Is Seidl's plan optimal for four particles with a Lorentzian repulsion?

On a continuous line, the unit cells from x = 0 to 10 have constant densities ρ = A 0.05, B 0.1, C 0.15, D 0.2, E 0.25, F 0.35, G 0.45, H 0.65, J 0.85, K 0.95. Pairs at distance d repel with w = 16/(d² + 16). V is the least mean repulsion of any plan, a joint distribution of the 4 positions with density ρ.

Bounds on V are rounded outwards (lower ones down, upper ones up), and percentages come from the printed numbers. Numbers after “at least” are rounded down, and those after “within” up, as is the constant κ.

With ∫xρ = 28.35 and ∫x²ρ ≈ 222.333, the mean d² of a pair is at most (2/3)(222.333 − 803.723/4) ≈ 14.27, which would need a fixed centre of mass. As w is falling and convex in d², V ≥ 3.171.

The running totals of ρ are 0.05, 0.15, 0.3, 0.5, 0.75, 1.1, 1.55, 2.2, 3.05, 4. Seidl's plan puts particles where they reach t, t + 1, t + 2 and t + 3, for t uniform in (0, 1), moving linearly through
t | positions | repulsion, at the unrounded positions
0 | 0, 5.71, 7.69, 8.94 | 3.029
0.05 | 1, 5.86, 7.77, 9 | 3.209
0.1 | 1.5, 6, 7.85, 9.05 | 3.318
0.15 | 2, 6.11, 7.92, 9.11 | 3.430
0.2 | 2.33, 6.22, 8, 9.16 | 3.510
0.3 | 3, 6.44, 8.12, 9.26 | 3.687
0.5 | 4, 6.89, 8.35, 9.47 | 3.978
0.55 | 4.2, 7, 8.41, 9.53 | 4.038
0.75 | 5, 7.31, 8.65, 9.74 | 4.273
1 | 5.71, 7.69, 8.94, 10 | 4.471
Integrating over t gives V ≤ 3.91050. The plan would be optimal if w were convex in d, but w is concave below d ≈ 2.31. The tangent at d = 4 stays under w down to 0, and using it on that stretch makes w convex and gives V ≥ 3.73229. The two differ because neighbours come within 1.06.

A plan on cell centres becomes a continuous one, with the same distances, when all particles slide together across their cells. This one gives V ≤ 3.929:
probability | cells | d | repulsion, rounded
0.05 | AGJJ | 6, 8, 8, 2, 2, 0 | 0.308 + 0.200 + 0.200 + 0.800 + 0.800 + 1.000 = 3.308
0.1 | BGJK | 5, 7, 8, 2, 3, 1 | 0.390 + 0.246 + 0.200 + 0.800 + 0.640 + 0.941 = 3.217
0.15 | CGJK | 4, 6, 7, 2, 3, 1 | 0.500 + 0.308 + 0.246 + 0.800 + 0.640 + 0.941 = 3.435
0.2 | DHHK | 4, 4, 6, 0, 2, 2 | 0.500 + 0.500 + 0.308 + 1.000 + 0.800 + 0.800 = 3.908
0.25 | EHJK | 3, 4, 5, 1, 2, 1 | 0.640 + 0.500 + 0.390 + 0.941 + 0.800 + 0.941 = 4.212
0.1 | FFJK | 0, 3, 4, 3, 4, 1 | 1.000 + 0.640 + 0.500 + 0.640 + 0.500 + 0.941 = 4.221
0.15 | FGJK | 1, 3, 4, 2, 3, 1 | 0.941 + 0.640 + 0.500 + 0.800 + 0.640 + 0.941 = 4.462

For a lower bound, take any plan and round each coordinate up or down at random, independently and without bias, to a mesh of spacing h. That adds a variance of h²/6 on average, so if w″ ≤ κ the repulsion rises by at most κh²/6 for each pair, or κh² in all. Here w″ peaks at d² = 16, and κ = 0.0313 suffices. Whatever the plan, each cell's weight goes equally to its ends, giving node occupations m. So for any potential u on the nodes, the rounded plan costs at least the mesh bound, Σmu + min(repulsion − Σu), minimized over all their configurations. For h = 1, with an optimal u rounded:
x = 0, 1, 2, 3, 4, 5, 6, 7, 8, 9, 10: m = 0.025, 0.075, 0.125, 0.175, 0.225, 0.3, 0.4, 0.55, 0.75, 0.9, 0.475; u = 0, 0.164, 0.381, 0.639, 0.951, 1.33, 1.669, 1.848, 1.91, 1.747, 1.393
Rounded down, Σmu is 6.1352 and the minimum is −2.2732, with particles at 4, 7, 8 and 10.

Finer meshes, with upper bounds from sliding plans across cells of side h (the best of which stands for V in gap/V), give
h | nodes | mesh bound | κh², rounded up | V ≥ | V ≤ | gap/V | time
1 | 11 | 3.862 | 0.032 | 3.830 | 3.929 | 2.5% | 0.02 s
1/2 | 21 | 3.8851 | 0.0079 | 3.8772 | 3.9011 | 0.61% | 0.04 s
1/4 | 41 | 3.8911 | 0.0020 | 3.8891 | 3.8953 | 0.16% | 0.2 s
1/8 | 81 | 3.89280 | 0.00049 | 3.89231 | 3.89381 | 0.039% | 2 s
1/16 | 161 | 3.89320 | 0.00013 | 3.89307 | 3.89346 | 0.010% | 18 s

In the finest mesh plan, particles can coincide, and the centre of mass has variance 0.23, against 0.45 in Seidl's. A particle's mean distance to its nearest neighbour, by its cell, is (uncertified)
cell | A | B | C | D | E | F | G | H | J | K
Seidl's plan | 5.29 | 4.49 | 3.78 | 3.17 | 2.61 | 2.08 | 1.64 | 1.29 | 1.12 | 1.12
mesh plan | 5.52 | 4.72 | 4.07 | 3.63 | 2.98 | 0.99 | 1.78 | 0.59 | 0.67 | 1.12

The best of these bounds are 3.89307 ≤ V ≤ 3.89346, so Seidl's plan is too high by at least 0.43%. Changing the range in w = s/(d² + s), and taking the better of the mesh h = 1/8 and the bounds from Seidl's plan:
s | V ≥ | V ≤ | Seidl's plan | which is
1 | 1.0695 | 1.0696 | 1.0696 | optimal, as the tangent at d = 1 leaves w unchanged at all its distances
6.25 | 2.8615262 | 2.8641066 | 2.8667707 | too high by at least 0.093%
42.25 | 4.7890 | 4.7900 | 4.8220 | too high by at least 0.66%
144 | 5.5158 | 5.5163 | 5.5410 | too high by at least 0.44%